The one-dimensional soft-Coulomb model of He₂

Four electrons on a continuous line repel by w(r) = 1/√(r² + 1), in atomic units. Fixed nuclei of charges 2 and 2 at x = −0.75 and 0.75 attract each with v(x) = −2/√((x + 0.75)² + 1) − 2/√((x − 0.75)² + 1). E is the lowest singlet, and E′ the lowest triplet. Nuclear repulsion is not included.

Bounds, including those on v, orbital energies and Onsager's cost, are rounded outwards (lower ones down, upper ones up). Gaps and the percentage recovered come from the printed numbers.

Cutting the line at ±23 with Neumann conditions can only lower E, and v ≥ −0.174 outside. With one, two, three or four electrons out there, their repulsion dropped and the rest bounded as below, the energy is at least −5.884 − 0.174 = −6.058, −4.934 − 2 × 0.174 = −5.282, −2.838 − 3 × 0.174 = −3.360 or −4 × 0.174 = −0.696. So a lower bound for |x| < 23 holds on the whole line, up to −6.058.

At the nuclei, v(0.75) = −2/√3.25 − 2 = −3.109. Inside the cuts, orbitals 1 to 5 have energies of at least −2.838, −2.040, −1.369, −0.971, −0.711. Dropping w gives E ≥ −2 × 2.838 − 2 × 2.040 = −9.756.

Onsager: w is positive definite, so the four electrons with countercharges 1.5 and 1.5 at −0.75 and 0.75 have energy ≥ 0, self-terms included. In place of their repulsion, v becomes −0.5/√((x + 0.75)² + 1) − 0.5/√((x − 0.75)² + 1), at a cost of ½(4 + 1.5² + 1.5²)w(0) + 2.25w(1.5) ≤ 5.499. The new levels inside the cuts give E ≥ −2 × 0.617 − 2 × 0.296 − 5.499 = −7.325, recovering 70% of w's effect (about 3.45).

A preliminary trial state gives E ≤ −6.29. Bazley's inequality w ≥ P[P(w + c)⁻¹P]⁻¹P − c holds for any projection P and shift c > 0. If P keeps the orbital products with energy under the cutoff −6.29 + 6c, all others stay at or above −6.29, and a finite matrix gives the bound. Projected singly, the pairs in the orbitals (1,1,2,2), even or odd under exchange, would trade means for harmonic means:
pair | number | ⟨w⟩ | 1/⟨1/(w + 0.02)⟩ − 0.02
(1,1) even | 1 | 0.765 | 0.705
(1,2) odd | 3 | 0.636 − 0.115 ≈ 0.521 | 0.474
(1,2) even | 1 | 0.636 + 0.115 ≈ 0.751 | 0.683
(2,2) even | 1 | 0.606 | 0.493
First order is about −9.756 + 0.765 + 3 × 0.521 + 0.751 + 0.606 ≈ −6.071. The cutoff −6.17 keeps 180 singlets and gives −6.324. The best trial state's main configurations in the first eight orbitals have these uncertified weights.
orbitals | energy | in that matrix's lowest state | in the best trial state
(1,1,2,2) | −2 × 2.838 − 2 × 2.040 = −9.756 | 0.7568 | 0.7481
(1,1,2,4) | −2 × 2.838 − 2.040 − 0.971 = −8.687 | 0.1807 | 0.1854
(1,2,2,3) | −2.838 − 2 × 2.040 − 1.369 = −8.287 | 0.0390 | 0.0405
(1,1,3,3) | −2 × 2.838 − 2 × 1.369 = −8.414 | 0.0170 | 0.0176
(1,1,4,4) | −2 × 2.838 − 2 × 0.971 = −7.618 | 0.0032 | 0.0035
(1,2,3,4) | −2.838 − 2.040 − 1.369 − 0.971 = −7.218 | 0.0014 | 0.0018
(1,1,3,5) | −2 × 2.838 − 1.369 − 0.711 = −7.756 | 0.0006 | 0.0006
all others | – | 0.0013 | 0.0025

Rayleigh–Ritz with walls at ±23 gives upper bounds, and gaps are relative to w's effect, 3.45.
c | cutoff | Neumann states | lower | upper | gap | time
0.02 | −6.17 | 180 | −6.324 | −6.298 | 0.75% | 0.27 s
0.15 | −5.39 | 494 | −6.311 | −6.300 | 0.32% | 0.58 s
0.3 | −4.49 | 1305 | −6.3062 | −6.3011 | 0.15% | 2.1 s
With fewer states, Neumann cuts at ±2 give −6.726 inside but only −8.956 outside, and walls there give −4.771. Neumann cuts at ±6 give −6.307 inside but only −6.549 outside, and walls there give −6.298. Altogether −6.3062 ≤ E ≤ −6.3011.

The same method encloses the other state.
state | bound without w (inside the cuts) | main orbitals and weight | lower | upper | minus E
lowest triplet | −9.085 | (1,1,2,3), 53% | −6.0808 | −6.0725 | [0.2203, 0.2337]

Moving the two nuclei gives:
distance | nuclear repulsion | that plus E | E′ − E
0.5 | 4w(0.5) = 3.5777 | [−3.1463, −3.1364] | [0.1431, 0.1670]
1 | 4w(1) = 2.8284 | [−3.7139, −3.7048] | [0.1732, 0.1953]
1.5 | 4w(1.5) = 2.218801 | [−4.0874, −4.0822] | [0.2203, 0.2337]
2 | 4w(2) = 1.7889 | [−4.2877, −4.2780] | [0.2649, 0.2886]
3 | 4w(3) = 1.2649 | [−4.4288, −4.4200] | [0.3529, 0.3777]
The total falls at each step outwards.